Bounds on the charge gap: 6 electrons in 5 orbitals of morpholine with its N–H15 bond stretched to 1.20 Å

Morpholine (C₄H₉NO, SMILES C1COCCN1, with its heavy atoms numbered from the left), with its N–H15 bond stretched from 1.02 to 1.20 Å. Bond lengths in Å: C5–N 1.45. We keep 6 electrons in 5 localized RHF/6-31G orbitals, and freeze the other 42. Filled in the mean field: 1 = σ(C5–N), 2 = σ(N–H15), 3 = sp(N). Empty: 4 = σ*(N–H15), 5 = σ*(C5–N).
H = Σ h_pq E_pq + ½ Σ (pq|rs) (E_pq E_rs − δ_qr E_ps), where E_pq = a†_p↑ a_q↑ + a†_p↓ a_q↓. It is defined by these rounded integrals, in millihartree, with h_pq = h_qp and (pq|rs) = (qp|rs) = (rs|pq). Any others are small, and are set to zero.
h11 = −3453, h22 = −3188, h33 = −3167, h44 = −2469, h55 = −2361, h12 = −201, h13 = −143, h14 = −17, h15 = 513, h23 = −138, h24 = −546, h25 = 22, h34 = −28, h35 = 35, h45 = −20
(11|11) = 738, (11|22) = 453, (11|33) = 517, (11|44) = 445, (11|55) = 666, (22|22) = 668, (22|33) = 496, (22|44) = 627, (22|55) = 429, (33|33) = 733, (33|44) = 493, (33|55) = 497, (44|44) = 636, (44|55) = 426, (55|55) = 658
(12|12) = 24, (13|13) = 36, (14|14) = 23, (15|15) = 170, (23|23) = 33, (24|24) = 177, (25|25) = 19, (34|34) = 30, (35|35) = 29, (45|45) = 20
(11|12) = 22, (11|13) = 14, (11|14) = −4, (11|15) = −54, (11|23) = −12, (11|24) = 128, (11|25) = −29, (11|34) = −18, (11|35) = −33, (11|45) = 2, (22|12) = 34, (22|13) = −8, (22|14) = 30, (22|15) = −109, (22|23) = 25, (22|24) = 39, (22|34) = 30, (22|35) = 15, (22|45) = −4, (33|12) = 3, (33|13) = 40, (33|14) = −15, (33|15) = −141, (33|23) = 32, (33|24) = 149, (33|25) = 14, (33|34) = 8, (33|35) = −9, (33|45) = 30, (44|12) = 22, (44|14) = 22, (44|15) = −115, (44|23) = 18, (44|24) = 18, (44|25) = 3, (44|34) = 23, (44|35) = 9, (44|45) = 3, (55|12) = 12, (55|13) = 9, (55|14) = −7, (55|15) = −21, (55|23) = −3, (55|24) = 124, (55|25) = −23, (55|34) = −11, (55|35) = −27, (55|45) = 7
(12|13) = −6, (12|14) = 20, (12|15) = −15, (12|24) = 13, (12|25) = −16, (12|34) = 4, (12|45) = −17, (13|14) = −8, (13|15) = −14, (13|23) = 2, (13|24) = 5, (13|25) = 2, (13|34) = −4, (13|35) = −25, (13|45) = 5, (14|15) = −4, (14|23) = 3, (14|24) = −5, (14|25) = −14, (14|34) = 8, (14|35) = 4, (14|45) = −19, (15|23) = −3, (15|24) = −61, (15|25) = −8, (15|34) = 2, (15|35) = −5, (15|45) = −9, (23|24) = 10, (23|25) = 5, (23|34) = 27, (23|35) = 5, (24|25) = −5, (24|34) = −3, (24|45) = 10, (25|34) = 2, (25|35) = 5, (25|45) = 17, (34|35) = 8, (34|45) = −3

The charge gap, the ionization energy less the electron affinity, is what it costs to move an electron between two distant copies of the system. Bound it from both sides. Only the spins named below are compared. The answer is for this Hamiltonian, not the real molecule. The exact low levels and their states were computed first, by diagonalization. No proof relies on them, but they were used to pose the problem, and help to choose where to start, which bounds to try or keep and when to stop. A ket such as |22ud0⟩ is the normalized, spin-adapted configuration with those occupations n1, n2, …, where u and d are single electrons that raise and lower the running spin by ½ (Condon–Shortley phases, creators in orbital order). Numbers are shown rounded, so 0.00 need not be exactly zero, and bounds are rounded outwards. Any number whose inputs aren't all shown comes from unrounded values, and a list of the lowest or largest may stop within a tie.

Setting up
E₁ ≤ E₂ ≤ … are the levels of H on the 50 singlet configurations of 6 electrons.
Measure energies from ⟨22200|H|22200⟩ = 2h11 + 2h22 + 2h33 + (11|11) + (22|22) + (33|33) + 4(11|22) + 4(11|33) + 4(22|33) − 2(12|12) − 2(13|13) − 2(23|23) = −2·3453 − 2·3188 − 2·3167 + 738 + 668 + 733 + 4·453 + 4·517 + 4·496 − 2·24 − 2·36 − 2·33 = −11799. The mean field of |22200⟩, F_pq = h_pq + Σ_r n_r [(pq|rr) − ½(pr|rq)], has F11 = −835, F22 = −679, F33 = −477, F44 = 431, F55 = 605, F12 = −141, F13 = −105, F23 = −99 and F45 = 37, with the rest at most 2 in size.
The lowest diagonal energies:
  |22200⟩ at 0
  ⟨22ud0|H|22ud0⟩ = F44 − F33 − (33|44) + 2(34|34) = 431 + 477 − 493 + 2·30 = 475 (sp(N) → σ*(N–H15))
  |22u0d⟩ at 643
E⁺₁ ≤ E⁺₂ ≤ … are the levels of H on the 75 doublet configurations of 5 electrons.
The lowest diagonal energies:
  ⟨22u00|H|22u00⟩ = −F33 = 477 (sp(N) ionized)
  |2u200⟩ at 679, |u2200⟩ at 835, |2udu0⟩ at 1099.5, |220u0⟩ at 1162
E⁻₁ ≤ E⁻₂ ≤ … are the levels of H on the 40 doublet configurations of 7 electrons.
The lowest diagonal energies:
  ⟨222u0|H|222u0⟩ = F44 = 431 (σ*(N–H15) added)
  |2220u⟩ at 605, |22uud⟩ at 1002.5, |22udu⟩ at 1013.5

Second-order estimates
A configuration with coupling r that lies Δ higher should lower a state by the gain √(Δ²/4 + r²) − Δ/2 ≈ r²/Δ. Summed gains give estimates but prove nothing:
  E₁ from |22200⟩: 0 − 22.5 for |20220⟩ (r = 177, Δ = 1370) − 15 for |02202⟩ (r = 170, Δ = 1952) − 9.5 for the rest = −47
  E⁺₁ from |22u00⟩: 477 − 40 for |2u200⟩ (r = 99, Δ = 202) − 29 for |u2200⟩ (r = 105, Δ = 358) − 132 for the rest = 276
  E⁻₁ from |222u0⟩: 431 − 19 for |u22ud⟩ (r = 141, Δ = 1020) − 15 for |022u2⟩ (r = 170, Δ = 1917) − 18.5 for the rest = 378.5

A lower bound on E⁺₂
Bounds on E⁺₂, E⁺₃, E⁺₄ and E⁺₅ were sought with six model spaces from a greedy search, and the one below was picked for a wide gap, favouring fewer states to follow. Another on E⁺₂ reached β = 392 (computed), but the simpler proof is kept. Gershgorin's theorem, with positive weights w, comes from a square (w_g c_f ± w_f c_g)² in the amplitudes of each two coupled configurations. Outside a chosen model space, it puts H above the diagonal matrix G_f = H_ff − R_f/w_f, with R_f = Σ |H_fg| w_g over the others outside. If the model space has m configurations, then by min-max level m + 1 is at least the lowest row G_f.
Take |22u00⟩ as the model space. Equal weights give:
  |2u200⟩: 679 − (170 to |0u202⟩ + 141 to |u2200⟩ + 114 to |uu20d⟩ + 603 to 39 others) = −349
  |u2200⟩: 835 − (177 to |u0220⟩ + 141 to |2u200⟩ + 132 to |uu2d0⟩ + 623 to 38 others) = −238
  |2udu0⟩: 1099.5 − (170 to |0udu2⟩ + 157.7 to |220u0⟩ + 148 to |202u0⟩ + 1188 to 51 others) = −564
  |220u0⟩: 1162 − (253 to |2u020⟩ + 211 to |u2du0⟩ + 174 to |u20ud⟩ + 947 to 38 others) = −423
The other 70 rows are at least −359. So E⁺₂ ≥ −564. No weights can lift every row above a configuration's second-order energy, the lowest root of t = H_ff − Σ H_fg²/(H_gg − t), since each neighbour g needs w_g ≥ |H_fg| w_f/(H_gg − t). The lowest root, for |2u200⟩, is t = 679 − 141²/(835 − t) − 170²/(2674 − t) − 114²/(1736.5 − t) − … = 561. The true limit for weights is 364 (computed), the lowest level outside the model space if every coupling is made negative. To reach a target t, start at w = 1 and keep raising each weight to the first whole number above R_f/(H_ff − t).
Take the target t = 355, which bisection finds to be the highest multiple of 5 that weights of up to 200 reach. 22 rows fall short, the worst needing 1028/324 = 3.2 for |2u200⟩, 1073/480 = 2.2 for |u2200⟩ and 1663/744.5 = 2.2 for |2udu0⟩. The weights settle at 186 for |2u200⟩; 143 for |u2200⟩; 125 for |2udu0⟩; 97 for |220u0⟩; 86 for |2uud0⟩; 77 for |ud2u0⟩; 72 for |u2du0⟩; 8 to 70 for 67 more. For example:
  |2u200⟩: 679 − (141·143 to |u2200⟩ + 114·46 to |uu20d⟩ + 34715 to 40 others)/186 = 356
  |u2200⟩: 835 − (141·186 to |2u200⟩ + 105·77 to |ud2u0⟩ + 34312 to 39 others)/143 = 355
So E⁺₂ ≥ 355.

A trial state for E⁺₁
Let ψ be the normalized lowest state in a trial space of selected configurations, with the mean μ (an upper bound), the residual r = (H − μ)ψ and the variance σ² = |r|². Select |22u00⟩. Then μ = 477.0 and σ² = 168000. If the first level is E and the second is at least β > μ, then ⟨(H − E)(H − β)⟩ ≥ 0 gives Temple's bound E ≥ μ − σ²/(β − μ), whose last term is the loss. With β = 355, which isn't above μ, there's no bound yet. Each addition cancels its share of σ², but brings new residuals.
Candidates to add:
  |2u200⟩: r = 99, Δ = 202, gain 40, share 6%
  |2uud0⟩ (σ(N–H15) → σ*(N–H15)): r = 149, Δ = 763.5, gain 28, share 13%
  |2udu0⟩: r = 124, Δ = 622.5, gain 24, share 9%
  |20u20⟩ (σ(N–H15)² → σ*(N–H15)²): r = 177, Δ = 1373, gain 22, share 19%
  |u2200⟩: r = 105, Δ = 358, gain 29, share 7%
  |u2u0d⟩ (σ(C5–N) → σ*(C5–N)): r = −142, Δ = 1056.5, gain 19, share 12%
  |u2d0u⟩: r = −117, Δ = 929.5, gain 15, share 8%
  |02u02⟩ (σ(C5–N)² → σ*(C5–N)²): r = 170, Δ = 1985, gain 14, share 17%
Add all but |u2200⟩ and |u2d0u⟩, the best six of these for μ. Then μ = 369.1 and σ² = 29900. Choosing by gain gives μ = 370.0, σ² = 43700. Choosing by share gives μ = 390.5, σ² = 34400.
The largest |r| are 84 on |u2d0u⟩, 57 on |u2200⟩ and 57 on |0u202⟩. Totals above each cut:
  above 50: three configurations, gain 15, share 45%
  above 30: eight configurations, gain 18, share 68%
  above 20: 18 configurations, gain 23, share 89%
  above 10: 29 configurations, gain 25, share 98%
Add all above 20, and then any whose new residuals are above it, which takes the trial space from seven to 29 configurations. Then μ = 345.0 and σ² = 2290. With β = 355, E⁺₁ ≥ 345.0 − 2290/10.0 = 116.

A lower bound on E⁻₂
Bounds on E⁻₂, E⁻₃, E⁻₄ and E⁻₅ were sought with four model spaces from a greedy search, and the one below was picked for a wide gap, favouring fewer states to follow.
Take |222u0⟩ as the model space. Equal weights give:
  |2220u⟩: 605 − (177 to |2022u⟩ + 163.3 to |2u2du⟩ + 57.6 to |uu2d2⟩ + 306.3 to 23 others) = −99.2
  |22uud⟩: 1002.5 − (91.5 to |2u2ud⟩ + 88.5 to |u22ud⟩ + 65 to |udu22⟩ + 337.3 to 25 others) = 420
  |2u220⟩: 1100 − (170 to |0u222⟩ + 145 to |uu22d⟩ + 92 to |u2220⟩ + 468 to 22 others) = 225
The other 36 rows are at least 295. So E⁻₂ ≥ −100. The lowest root, for |2220u⟩, is t = 605 − 163²/(1438.5 − t) − 177²/(1968 − t) − 58²/(2301 − t) − … = 545. The true limit for weights is 512 (computed).
Take the target t = 470, which bisection finds to be the highest multiple of 10 that weights of up to 20 reach. Five rows fall short, the worst needing 704/135 = 5.2 for |2220u⟩, 724/549 = 1.3 for |22u20⟩ and 875/630 = 1.4 for |2u220⟩. The weights settle at 20 for |2220u⟩; 6 for |2u2du⟩; 4 for |22udu⟩, |2u220⟩ and |2022u⟩; 2 to 3 for 20 more; 1 elsewhere. For example:
  |2220u⟩: 605 − (163·6 to |2u2du⟩ + 177·4 to |2022u⟩ + 882 to 24 others)/20 = 477
  |2u2du⟩: 1438.5 − (163.3·20 to |2220u⟩ + 134·4 to |2022u⟩ + 1690 to 31 others)/6 = 523
So E⁻₂ ≥ 470.

A trial state for E⁻₁
Select |222u0⟩. Then μ = 431.0 and σ² = 62900. With β = 470, E⁻₁ ≥ 431.0 − 62900/39 = −1190.

A lower bound on E₂
Bounds on E₂, E₃, E₄ and E₅ were sought with four model spaces from a greedy search, and the one below was picked for a wide gap, favouring fewer states to follow.
Take |22200⟩ as the model space. Equal weights give:
  |22ud0⟩: 475 − (170 to |02ud2⟩ + 158 to |2ud20⟩ + 121 to |u22d0⟩ + 498.3 to 29 others) = −472.3
  |22u0d⟩: 643 − (177 to |20u2d⟩ + 145 to |u2d02⟩ + 112 to |2u20d⟩ + 513 to 30 others) = −304
The other 47 rows are at least −69. So E₂ ≥ −473. The lowest root, for |22ud0⟩, is t = 475 − 158²/(1150 − t) − 121²/(867 − t) − 170²/(2425 − t) − … = 376. The true limit for weights is 283 (computed).
Take the target t = 260, which bisection finds to be the highest multiple of 20 that weights of up to 99 reach. 11 rows fall short, the worst needing 947/215 = 4.4 for |22ud0⟩, 947/383 = 2.5 for |22u0d⟩ and 905/577 = 1.6 for |2u2d0⟩. The weights settle at 57 for |22ud0⟩; 25 for |u22d0⟩; 23 for |22u0d⟩; 21 for |2u2d0⟩; 19 for |2ud20⟩; 15 for |2u20d⟩; 2 to 11 for 43 more. For example:
  |22ud0⟩: 475 − (121·25 to |u22d0⟩ + 158·19 to |2ud20⟩ + 6185 to 30 others)/57 = 261
  |u22d0⟩: 867 − (121·57 to |22ud0⟩ + 109·21 to |2u2d0⟩ + 5488 to 32 others)/25 = 280
So E₂ ≥ 260.

A trial state for E₁
Select |22200⟩. Then μ = 0.0 and σ² = 75800. With β = 260, E₁ ≥ 0.0 − 75800/260 = −292. From here, aim for a window of at most 2 on E⁺₁ + E⁻₁ − 2 E₁.

Now E⁺₁ + E⁻₁ − 2 E₁ lies in [−1074, 1360], whose width has 229 from E⁺₁, 1621 from E⁻₁ and 584 from E₁.

Improving the trial state for E⁻₁
Candidates to add:
  |2220u⟩: r = 37, Δ = 174, gain 7.5, share 2%
  |u22ud⟩ (σ(C5–N) → σ*(C5–N)): r = 141, Δ = 1020, gain 19, share 32%
  |u22du⟩: r = 54.4, Δ = 876, gain 3.4, share 5%
  |uu22d⟩: r = −58, Δ = 1691.5, gain 2.0, share 5%
  |022u2⟩ (σ(C5–N)² → σ*(C5–N)²): r = 170, Δ = 1917, gain 15, share 46%
This step's goal is to bring the window on E⁻₁ below 0.61. Steps of up to five configurations were tried, but the best of each size falls short of that, so settle for a smaller one. Add |u22ud⟩, |uu22d⟩ and |022u2⟩, the best three of these for the window. Then μ = 397.6 and σ² = 9210. So E⁻₁ ≥ 397.6 − 9210/72.4 = 270. Choosing by gain gives μ = 393.3, σ² = 12200, E⁻₁ ≥ 234.

Now E⁺₁ + E⁻₁ − 2 E₁ lies in [386, 1326.6], whose width has 229 from E⁺₁, 127.6 from E⁻₁ and 584 from E₁.

Improving the trial state for E₁
Candidates to add:
  |20220⟩ (σ(N–H15)² → σ*(N–H15)²): r = 177, Δ = 1370, gain 22, share 41%
  |uu2dd⟩ (σ(C5–N) σ(N–H15) → σ*(N–H15) σ*(C5–N)): r = −81.4, Δ = 1801.5, gain 3.7, share 9%
  |ud2ud⟩: r = 75, Δ = 1500.5, gain 3.7, share 7%
  |02202⟩ (σ(C5–N)² → σ*(C5–N)²): r = 170, Δ = 1952, gain 15, share 38%
This step's goal is to bring the window on E₁ below 0.31. Steps of up to four configurations were tried, but the best of each size falls short of that, so settle for a smaller one. Add |20220⟩, |ud2ud⟩ and |02202⟩, the best three of these for the window. Then μ = −39.9 and σ² = 8290. So E₁ ≥ −39.85 − 8292/299.85 = −67.6. Choosing by share gives μ = −38.7, σ² = 9960, E₁ ≥ −72.1.

Now E⁺₁ + E⁻₁ − 2 E₁ lies in [465.6, 877.8], whose width has 229 from E⁺₁, 127.6 from E⁻₁ and 55.6 from E₁.

Improving the trial state for E⁺₁
The largest |r| are 19 on |20u02⟩, 18 on |02u20⟩ and 16 on |2ud0u⟩. This step's goal is to bring the window on E⁺₁ below 0.61. Of the cuts on |r| that were tried (10, 5, 3 and 2), take the highest that meets the goal. Add all above 2, and then any whose new residuals are above it, which takes the trial space from 29 to 61 configurations. Then μ = 343.57 and σ² = 5.94. So E⁺₁ ≥ 343.574 − 5.94/11.4 = 343.05.

Now E⁺₁ + E⁻₁ − 2 E₁ lies in [692.65, 876.38], whose width has 0.53 from E⁺₁, 127.6 from E⁻₁ and 55.6 from E₁.

Improving the trial state for E⁻₁
Candidates to add:
  |2220u⟩ (σ*(N–H15) → σ*(C5–N)): r = 0.9884·37 − 0.126·11 − 0.080·4 = 34.9, Δ = 207, gain 5.7, share 13%
  |22u20⟩: r = −0.988·25 + 0.13·3.7 − 0.029·6.1 = −24.4, Δ = 621, gain 0.96, share 6%
  |22uud⟩: r = −0.126·88.5 − 0.988·9.8 + 0.080·17 + 0.029·2 = −19.4, Δ = 605, gain 0.62, share 4%
  |220u2⟩ (sp(N)² → σ*(C5–N)²): r = 0.988·29 + 0.126·30.6 − 0.080·36 = 29.6, Δ = 1534, gain 0.57, share 10%
  |202u2⟩: r = 0.988·19 + 0.13·20 − 0.080·24 + 0.029·17 = 20, Δ = 2004, gain 0.20, share 4%
  |u2220⟩ (σ(C5–N) → σ*(N–H15)): r = −0.988·22 − 0.126·42 − 0.080·9 + 0.029·15 = −27.3, Δ = 1068, gain 0.70, share 8%
  |u22du⟩: r = 0.988·54.4 − 0.126·130 − 0.080·71 − 0.029·15 = 31.3, Δ = 909, gain 1.1, share 11%
  |ud22u⟩ (σ(C5–N) σ(N–H15) → σ*(N–H15) σ*(C5–N)): r = −0.988·53 + 0.029·131 + 0.13·15 + 0.080·19 = −45, Δ = 1584, gain 1.3, share 22%
  |ud2u2⟩: r = 0.080·151 + 0.988·11.3 − 0.126·14 + 0.029·0.87 = 21.5, Δ = 1751, gain 0.26, share 5%
This step's goal is to bring the window on E⁻₁ below 0.61. Steps of up to six configurations were tried, but the best of each size falls short of that. Add all but |2220u⟩, |202u2⟩ and |ud2u2⟩, the best six of these for the window. Then μ = 392.6 and σ² = 3720. So E⁻₁ ≥ 392.6 − 3720/77.4 = 344. Choosing by gain gives μ = 387.3, σ² = 4930, E⁻₁ ≥ 327. Choosing by share gives μ = 387.2, σ² = 4310, E⁻₁ ≥ 335.

Now E⁺₁ + E⁻₁ − 2 E₁ lies in [766.65, 871.38], whose width has 0.53 from E⁺₁, 48.6 from E⁻₁ and 55.6 from E₁.

Improving the trial state for E₁
Candidates to add:
  |22020⟩: r = 0.988·30 − 0.123·33 = 25.6, Δ = 1313, gain 0.50, share 8%
  |22002⟩: r = 0.98785·29 − 0.0837·36 = 25.634, Δ = 1665, gain 0.395, share 8%
  |2ud20⟩: r = 0.1232·120.2 + 0.988·4.24 + 0.044·5.7 = 19.25, Δ = 1190, gain 0.31, share 4%
  |ud220⟩ (σ(C5–N) σ(N–H15) → σ*(N–H15)²): r = 0.123·178 + 0.988·7.1 − 0.044·53 = 26.6, Δ = 1585, gain 0.45, share 9%
  |uu2dd⟩: r = −0.988·81 + 0.12·106 + 0.044·264 + 0.084·106 = −46.8, Δ = 1841, gain 1.2, share 26%
  |ud202⟩: r = 0.0837·185.3 + 0.988·11.31 − 0.0445·58.7 = 24.07, Δ = 1898, gain 0.305, share 7%
  |02220⟩: r = 0.988·23 − 0.12·24 − 0.084·20 + 0.044·20 = 19, Δ = 2212, gain 0.16, share 4%
  |00222⟩ (σ(C5–N)² σ(N–H15)² → σ*(N–H15)² σ*(C5–N)²): r = −0.12·170 − 0.084·177 − 0.044·75 = −39, Δ = 3378, gain 0.45, share 18%
This step's goal is to bring the window on E₁ below 0.31. Steps of up to six configurations were tried, but the best of each size falls short of that. Add all but |2ud20⟩ and |ud202⟩, the best six of these for the window. Then μ = −43.1 and σ² = 2240. So E₁ ≥ −43.1 − 2240/303 = −50.5. Choosing by gain gives μ = −43.2, σ² = 2370, E₁ ≥ −51.1. Choosing by share gives μ = −43.2, σ² = 2240, E₁ ≥ −50.6.

Now E⁺₁ + E⁻₁ − 2 E₁ lies in [773.25, 837.18], whose width has 0.53 from E⁺₁, 48.6 from E⁻₁ and 14.8 from E₁.

Improving the trial state for E⁻₁
The largest |r| are 36 on |2220u⟩, 20 on |202u2⟩ and 20 on |ud2u2⟩. Totals above each cut:
  above 20: two configurations, gain 6.1, share 45%
  above 10: eight configurations, gain 7.3, share 89%
  above 5: 13 configurations, gain 7.5, share 98%
  above 2: 19 configurations, gain 7.6, share 99.5%
This step's goal is to bring the window on E⁻₁ below 0.61. Of the cuts on |r| that were tried (30, 20, 10, 5 and 3), take the highest that meets the goal. Add all above 3, and then any whose new residuals are above it, which takes the trial space from 10 to 30 configurations. Then μ = 383.842 and σ² = 26.5. So E⁻₁ ≥ 383.8422 − 26.5/86.2 = 383.534.

Now E⁺₁ + E⁻₁ − 2 E₁ lies in [812.784, 828.423], whose width has 0.53 from E⁺₁, 0.309 from E⁻₁ and 14.8 from E₁.

Improving the trial state for E₁
The largest |r| are 24 on |ud202⟩, 21 on |u2d02⟩ and 20 on |2ud20⟩. Totals above each cut:
  above 10: five configurations, gain 1.1, share 79%
  above 5: 12 configurations, gain 1.3, share 93%
  above 3: 18 configurations, gain 1.4, share 97%
  above 2: 24 configurations, gain 1.4, share 99.1%
This step's goal is to bring the window on E₁ below 0.53. Of the cuts on |r| that were tried (20, 10, 5 and 3), take the highest that meets the goal. Add all above 5, and then any whose new residuals are above it, which takes the trial space from 10 to 26 configurations. Then μ = −44.451 and σ² = 109. So E₁ ≥ −44.45099 − 109/304.5 = −44.809.

Result
E⁺₁ lies in [343.05, 343.58], E⁻₁ lies in [383.534, 383.843] and E₁ lies in [−44.809, −44.45]. So the charge gap, E⁺₁ + E⁻₁ − 2 E₁, is between 343.05 + 383.534 + 2·44.45 = 815.484 and 343.58 + 383.843 + 2·44.809 = 817.041, or in [22.190, 22.233] eV. Diagonalization gives E⁺₁ + E⁻₁ − 2 E₁ = 816.43 (computed). The diagonal energies of |22u00⟩, |222u0⟩ and |22200⟩ alone give 908, which is too high by at least 90.